³²S in the d5/2–s1/2–d3/2 shell model with a quadrupole force

³²S is modelled as eight protons and eight neutrons outside an inert ¹⁶O core, in the finite basis of the orbits 0d5/2, 1s1/2 and 0d3/2 at ε = 0, 0.9 and 5.1 MeV. They interact only through the force −0.4 MeV·(r₁r₂/b²)² P₂(cos θ₁₂) between distinct nucleons, for oscillator orbitals of length b. Bound the ground-state energy E, the lowest of 28,503 levels.

Bounds are rounded outwards (lower ones down, upper ones up). Gaps come from the printed numbers.

Diagonal elements of the interaction V, in MeV:
d5/2–d5/2, J = 0…5: −1.12, −0.74, −0.11, 0.46, 0.56, −0.40
d5/2–s1/2, J = 2, 3: 0.16, −0.80 (T = 0) and −0.16, 0.80 (T = 1)
d5/2–d3/2, J = 1…4: −0.87, 0.30, 0.43, −0.40 (T = 0) and −0.70, −0.08, 0.80, −0.16 (T = 1)
s1/2–s1/2, J = 0, 1: 0, 0
s1/2–d3/2, J = 1, 2: −0.80, −0.16 (T = 0) and 0.80, 0.16 (T = 1)
d3/2–d3/2, J = 0…3: −0.98, −0.20, 0.59, −0.20
Between J = 0 pairs in d5/2, s1/2, d3/2, V ≈ [−1.12, −1.39, −0.34; −1.39, 0, −1.13; −0.34, −1.13, −0.98].

Average over all determinants of protons (d5/2)⁶ (s1/2)², neutrons (d5/2)⁶ (s1/2)². Pair counts times means of the unrounded V, isospin 0 then 1, are 21·(−0.160) + 45·0.224 for d5/2–d5/2 and 12·(−0.400) + 36·0.400 for d5/2–s1/2, with a mean of 0 for the other 6 pairs. With Σε = 3.6, this centroid, which E can't exceed, is about 19.92.

H is the sum over 120 pairs of V + (ε₁ + ε₂)/15, whose lowest eigenvalues, with their (J, T), are at least −2.434 (0, 1), −2.412 (1, 0), −1.764 (3, 0), −1.647 (2, 1), −1.564 (2, 0) and −1.441 (1, 0). So E ≥ 120·(−2.434) ≥ −292.08. By Yang's bound one pair state holds at most 16·10/(2·24) = 10/3 pairs, so filling the multiplets gives E ≥ 10·(−2.434) + 10·(−2.412) + (70/3)·(−1.764) + 50·(−1.647) + (50/3)·(−1.564) + 10·(−1.441) ≥ −212.45.

Minimizing ⟨H⟩ over two-body density matrices that obey necessary conditions gives a lower bound. Coupled to good angular momentum, the matrix has 63 entries. D, Q and G require ⟨O†O⟩ ≥ 0 for O = aa, a†a† and a†a, and T1 and T2 require ⟨O†O + OO†⟩ ≥ 0 for a†a†a† and a†a†a, in blocks labelled by the rank and isospin of O. Where a row's optimum clearly violates a block not yet imposed, one is named.
conditions | blocks, largest size | E ≥ | gap | violated eigenvalue | time
D | 10, 5 | −291.99 | 6358% | G(1, 0): −18 | 30 ms
DQ | 20, 5 | −39.15 | 1123% | G(1, 0): −3.0 | 50 ms
DG | 22, 8 | −1.61 | 346% | Q(2, 0): −0.21 | 80 ms
DQG | 32, 8 | 9.47 | 116% | T2(3/2, 1/2): −0.22 | 90 ms
+T1 | 45, 22 | 10.65 | 92% | T2(1/2, 1/2): −0.11 | 0.1 s
+T2 | 60, 66 | 13.10 | 41% | – | 0.9 s
From above, Hartree–Fock (0.1 s) gives 18.58 and diagonalization (28,503 states, 4 s) gives 15.09. So 13.10 ≤ E ≤ 15.09 MeV, with the lower bound from the +T2 row, whose own certificate isn't printed. Gaps to that upper bound are shares of 4.83 MeV, the trial state's gain below the centroid.

In the trial state, the DQG certificate's squares make up its gap of 5.62 MeV (Q 72%, G 28%). Of its 12 G blocks, these matter most. Listed, from unrounded values, are the lowest eigenvalue at the DQ optimum, the MeV lost if the block is dropped, its squares' value in the trial state, and the main transitions in its leading square.
block | eigenvalue | loss | value | transitions
(1, 0) | −3.00 | 11 | 0.21 | 67% d5/2→d5/2, 30% d3/2→d3/2
(0, 1) | 0.56 | 5.1 | 0.05 | 44% d5/2→d5/2, 36% d3/2→d3/2, 20% s1/2→s1/2
(1, 1) | −0.67 | 4.2 | 0.79 | 58% d3/2→d5/2, 17% d5/2→d5/2, 16% s1/2→s1/2
(2, 0) | −3.00 | 0.60 | 0.32 | 51% d3/2→d5/2, 23% s1/2→d3/2, 8% s1/2→d5/2
(2, 1) | −0.67 | 0.077 | 0.12 | 41% s1/2→d5/2, 33% d3/2→d5/2, 21% d3/2→s1/2

The orbits' occupations (uncertified), and the number of pairs in the fullest J = 0 isotriplet, with I the total spin:
optimum | d5/2 | s1/2 | d3/2 | pairs | ⟨I²⟩
DQ | 10.00 | 2.00 | 4.00 | 28.53 | −204.0
DQG | 9.59 | 2.31 | 4.10 | 2.51 | 0.1
+T1 | 9.54 | 2.76 | 3.70 | 3.34 | 0.02
+T2 | 9.89 | 2.79 | 3.32 | 2.40 | 0.1
Hartree–Fock | 10.24 | 2.43 | 3.33 | 2.36 | 18.4
diagonalization | 10.34 | 2.34 | 3.33 | 2.94 | 0.0

With ⟨H⟩ ≤ 15.09 added, the last rung proves that the lowest state has, on average, 8.35 to 11.53 nucleons in d5/2, 1.17 to 3.68 in s1/2 and 1.43 to 4.82 in d3/2. So d5/2 holds at least 0.47 fewer than the 12 of simple filling.